Three electrons on a ring with a well

Three electrons (ħ = m = 1) move in the continuum on a ring of circumference 12, with −6 ≤ x ≤ 6, in the potential v(x) = −2χ[−0.25, 0.25], where χ is 1 on its interval and 0 elsewhere. They have the softened Coulomb repulsion w(r) = 2/√(r² + 0.25) along the chord r = (12/π)|sin(πΔx/12)|. E is the lowest doublet without flux. What does a flux Φ of half a quantum do?

Bounds, including those on w and one-electron levels, are rounded outwards (lower ones down, upper ones up). Tabulated gaps come from the printed numbers.

The lowest one-electron levels are:
Φ | orbital | free wavenumber | energy to first order in v | certified at least
0 | 1 | 0 | 0 − 0.083 | −0.379
0 | 2, 3 | ±(1/6)π | 0.137 − 0.083 ± 0.082 | 0.051, 0.136
0 | 4, 5 | ±(1/3)π | 0.548 − 0.083 ± 0.080 | 0.426, 0.544
0 | 6, 7 | ±(1/2)π | 1.234 − 0.083 ± 0.075 | 1.104, 1.224
½ | 1, 2 | ±(1/12)π | 0.034 − 0.083 ± 0.083 | −0.379, 0.034
½ | 3, 4 | ±(1/4)π | 0.308 − 0.083 ± 0.081 | 0.198, 0.306
Dropping w gives E ≥ −2 × 0.379 + 0.051 = −0.707, and w ≥ w(12/π) ≥ 0.519 for each of three pairs raises that to 0.850.

A preliminary trial state gives E ≤ 1.87. Bazley's inequality w ≥ P[P(w + c)⁻¹P]⁻¹P − c holds for any projection P and shift c > 0. If P keeps the orbital products with energy under the cutoff 1.87 + 3c, all others stay at or above 1.87, and a finite matrix gives the bound. Projected singly, the pairs in the orbitals (1,1,2), even or odd under exchange, would trade means for harmonic means:
pair | number | ⟨w⟩ | 1/⟨1/(w + 0.2)⟩ − 0.2
(1,1) even | 1 | 2.433 | 1.968
(1,2) odd | 1.5 | 0.658 − 0.038 ≈ 0.620 | 0.597
(1,2) even | 0.5 | 0.658 + 0.038 ≈ 0.696 | 0.612
First order is about −0.707 + 2.433 + 1.5 × 0.620 + 0.5 × 0.696 ≈ 3.004. The cutoff 2.47 keeps 126 doublets and gives 1.865. The best trial state's main configurations in the first eight orbitals have these uncertified weights.
orbitals | energy | in that matrix's lowest state | in the best trial state
(1,2,2) | −0.379 + 2 × 0.051 = −0.277 | 0.5236 | 0.5236
(1,3,3) | −0.379 + 2 × 0.136 = −0.107 | 0.2169 | 0.2159
(1,3,5) | −0.379 + 0.136 + 0.544 = 0.301 | 0.0900 | 0.0908
(1,2,4) | −0.379 + 0.051 + 0.426 = 0.098 | 0.0743 | 0.0737
(1,1,2) | −2 × 0.379 + 0.051 = −0.707 | 0.0507 | 0.0499
(1,2,6) | −0.379 + 0.051 + 1.104 = 0.776 | 0.0106 | 0.0111
(1,4,4) | −0.379 + 2 × 0.426 = 0.473 | 0.0100 | 0.0101
all others | – | 0.0239 | 0.0249

Rayleigh–Ritz gives upper bounds, and gaps are relative to w's effect, 2.57.
c | cutoff | states | lower | upper | gap | time
0.2 | 2.47 | 126 | 1.8656 | 1.8679 | 0.089% | 50 ms
1 | 4.87 | 317 | 1.86653 | 1.86710 | 0.022% | 0.12 s
3 | 10.87 | 1010 | 1.86673 | 1.86701 | 0.011% | 1.0 s
At the fixed cutoff 4.87, c = 0.05 gives 1.86633, c = 0.5 gives 1.86645, c = 1 gives 1.86653 and c = 1.1 gives only the omitted states' 4.87 − 3 × 1.1 = 1.57. Altogether 1.86673 ≤ E ≤ 1.86701. Even without w, the enclosures of the orbital energies would leave a gap of 0.00043.

The same method encloses the other states.
state | bound without w | main orbitals and weight | lower | upper | minus E
lowest quartet at Φ = 0 | −0.192 | (1,2,3), 91% | 1.85960 | 1.85984 | [−0.00741, −0.00689]
lowest doublet at Φ = ½ | −0.724 | (1,2,3), 81% | 1.85592 | 1.85621 | [−0.01109, −0.01052]
lowest quartet at Φ = ½ | −0.147 | (1,2,3), 94% | 1.88146 | 1.88171 | [0.01445, 0.01498]
The flux lowers the ground state by between 0.00339 and 0.00392. The ground state is a quartet at Φ = 0 and a doublet at Φ = ½.

Other repulsions give:
w | ground state at Φ = 0 | at Φ = ½ | shift
0.2/√(r² + 0.25) | doublet [−0.34412, −0.34313] | doublet [−0.35775, −0.35678] | [−0.01462, −0.01266]
0.5/√(r² + 0.25) | doublet [0.1598, 0.1622] | doublet [0.1423, 0.1445] | [−0.0199, −0.0153]
1/√(r² + 0.25) | doublet [0.83042, 0.83138] | doublet [0.8083, 0.8095] | [−0.02308, −0.02092]
3/√(r² + 0.25) | quartet [2.84552, 2.84579] | doublet [2.84691, 2.84724] | [0.00112, 0.00172]